Temple's bound for H₆⁵⁺ as a twisted trigonal prism

Nuclei 1–3 (charge 1) are at height z = 1.5, 1.8 from the z axis, at azimuths 15°, 135° and 255°; nuclei 4–6 (charge 1) are at height z = −1.5, 1.8 from the z axis, at azimuths −15°, 105° and 225°. They are held fixed. An electron in ℝ³, at distances r₁, …, r₆ from them, has H = −½Δ − 1/r₁ − … − 1/r₆ in atomic units. We enclose its ground energy E from a trial function's mean ⟨H⟩ and variance σ².

Bounds are rounded outwards (lower ones down, upper ones up), and gaps come from the printed numbers. Each basis's ⟨H⟩ and Eckart's numerator are rounded up, and ρ and Eckart's denominator down.

The point group D₃ makes all 6 sites equivalent. The distances, which the sums use unrounded, are
site | to 1 | to 2 | to 3 | to 4 | to 5 | to 6 | others' charge/distance, summed | ⟨H⟩ in its 1s orbital
1 | 0 | 3.12 | 3.12 | 3.14 | 3.93 | 4.59 | 1.43 | −1.92

The ground state has no node, so the group leaves it unchanged, and all trial functions below are invariant too. If ρ is at most the next level of that symmetry, then ⟨(H−E)(H−ρ)⟩ ≥ 0, so E ≥ ⟨H⟩ − σ²/(ρ − ⟨H⟩) once ⟨H⟩ < ρ. Birman–Schwinger with N Sturmian shells on each of the 6 sites and a bounded tail certifies these floors under the first three such levels:
N | lowest | second | third | time
2 | −3.57 | −2.51 | −2.41 | 10 ms
4 | −2.35 | −1.62 | −1.43 | 10 ms
6 | −2.27 | −1.43 | −1.34 | 20 ms
8 | −2.25 | −1.42 | −1.34 | 60 ms
12 | −2.25 | −1.41 | −1.34 | 0.5 s
16 | −2.243 | −1.407 | −1.331 | 4.0 s
So take ρ = −1.41.

As a first trial function u, add up
10e^(−0.4rᵢ²) + 6e^(−2.5rᵢ²) for i = 1–6.
With T = −½Δ and V = T − H, normalized u has ⟨T⟩ = 0.422, ⟨V⟩ = 2.557, ‖Tu‖² = 0.749, 2⟨Tu,Vu⟩ = 3.220 and ⟨V²⟩ = 7.375. So ⟨H⟩ is in [−2.136, −2.135] and σ² = ‖Hu‖² − ⟨H⟩² ≈ 0.749 − 3.220 + 7.375 − 4.559, from unrounded integrals, is at most 0.346, which gives E ≥ −2.136 − 0.346/0.725 ≥ −2.62.

Now give each site Gaussians with exponents 0.02×2.5ʲ, j = 0–31 for s, 1–10 for p, 1–6 for d and 2–4 for f, and keep their combinations of that symmetry; the interval integrals take 3.8 s. Temple uses the Ritz vector, and Lehmann's bound is Temple's maximized over the basis, which grows in j or in angular momentum, whichever gives the smaller σ². The split is the percentage of σ² within 0.12 of a site, from 0.12 to 1.2, and beyond 1.2 (uncertified).
basis | size | ⟨H⟩ | σ² ≤ | split | Temple | Lehmann | its gap/(−E)
s, j≤3 | 4 | −2.120 | 0.317 | 27/46/27 | −2.57 | −2.49 | 17%
sp, j≤3 | 13 | −2.199 | 0.212 | 35/51/14 | −2.47 | −2.41 | 9.4%
sp, j≤6 | 25 | −2.232 | 0.156 | 78/14/8 | −2.43 | −2.37 | 6.2%
sp, j≤10 | 41 | −2.2338 | 0.0444 | 66/7/27 | −2.288 | −2.279 | 2.0%
sp, j≤15 | 46 | −2.2338 | 0.0185 | 18/16/66 | −2.257 | −2.247 | 0.59%
spd, j≤15 | 76 | −2.24105 | 0.00367 | 79/2/19 | −2.2455 | −2.2453 | 0.19%
spd, j≤20 | 81 | −2.241054 | 0.00106 | 28/5/67 | −2.24233 | −2.24194 | 0.040%
spdf, j≤20 | 102 | −2.241316 | 0.000319 | 92/1/7 | −2.24170 | −2.24169 | 0.017%
spdf, j≤25 | 107 | −2.2413161 | 5.64×10⁻⁵ | 56/7/37 | −2.241384 | −2.241378 | 0.0028%
spdf, j≤31 | 113 | −2.2413161 | 2.83×10⁻⁵ | 12/14/74 | −2.241351 | −2.241345 | 0.0013%
In the last row Temple's bound is 2.83×10⁻⁵/0.831 ≈ 3.4×10⁻⁵ under ⟨H⟩, and beats the Sturmian floor −2.243.

Raising the top exponent from 1.8×10⁶ to 1.8×10⁸ divides σ² by 5.7 and lifts Temple's bound by 0.00032, while the unrounded ⟨H⟩ moves by less than 10⁻⁹. In the row sp, j≤15, Lehmann's vector cuts Temple's error, measured from −2.2413161, 2.8-fold although only 96% of it is the wanted state; 4% is the last row's second Ritz state, at −1.41.

Leaving out some of the 113 functions moves the two unrounded bounds as follows:
left out | ⟨H⟩ rises by | Lehmann falls by
j>10 | 5.4×10⁻⁶ | 0.010
exponents up to 0.05 | 1.8×10⁻⁶ | 3.1×10⁻⁶
p | 0.0025 | 0.0038
d | 0.0032 | 0.00082
f | 0.00026 | 0.00018

The second level's floor from N = 2, −2.51, is under E itself and can't serve as ρ. With ρ = −1.62 from N = 4, Temple's last gap would be 4.6×10⁻⁵ in place of 3.4×10⁻⁵. Ignoring symmetry, ρ couldn't exceed the first excited level, about −1.973 (uncertified), which would widen the gap at least 3.0-fold. Lehmann's method with two levels under ρ = −1.34 gives E ≥ −2.241344. Its floor for the second level of this symmetry is no better than the Sturmian one, which, with the second Ritz value, puts that level in [−1.4070, −1.4058], which is [0.8343, 0.8356] above E. By Eckart's inequality, at most (⟨H⟩ − E)/(ρ − E) ≤ 2.8×10⁻⁵/0.831 ≤ 3.4×10⁻⁵ of the last Ritz vector's squared norm lies outside the true state. Altogether −2.241344 ≤ E ≤ −2.2413161.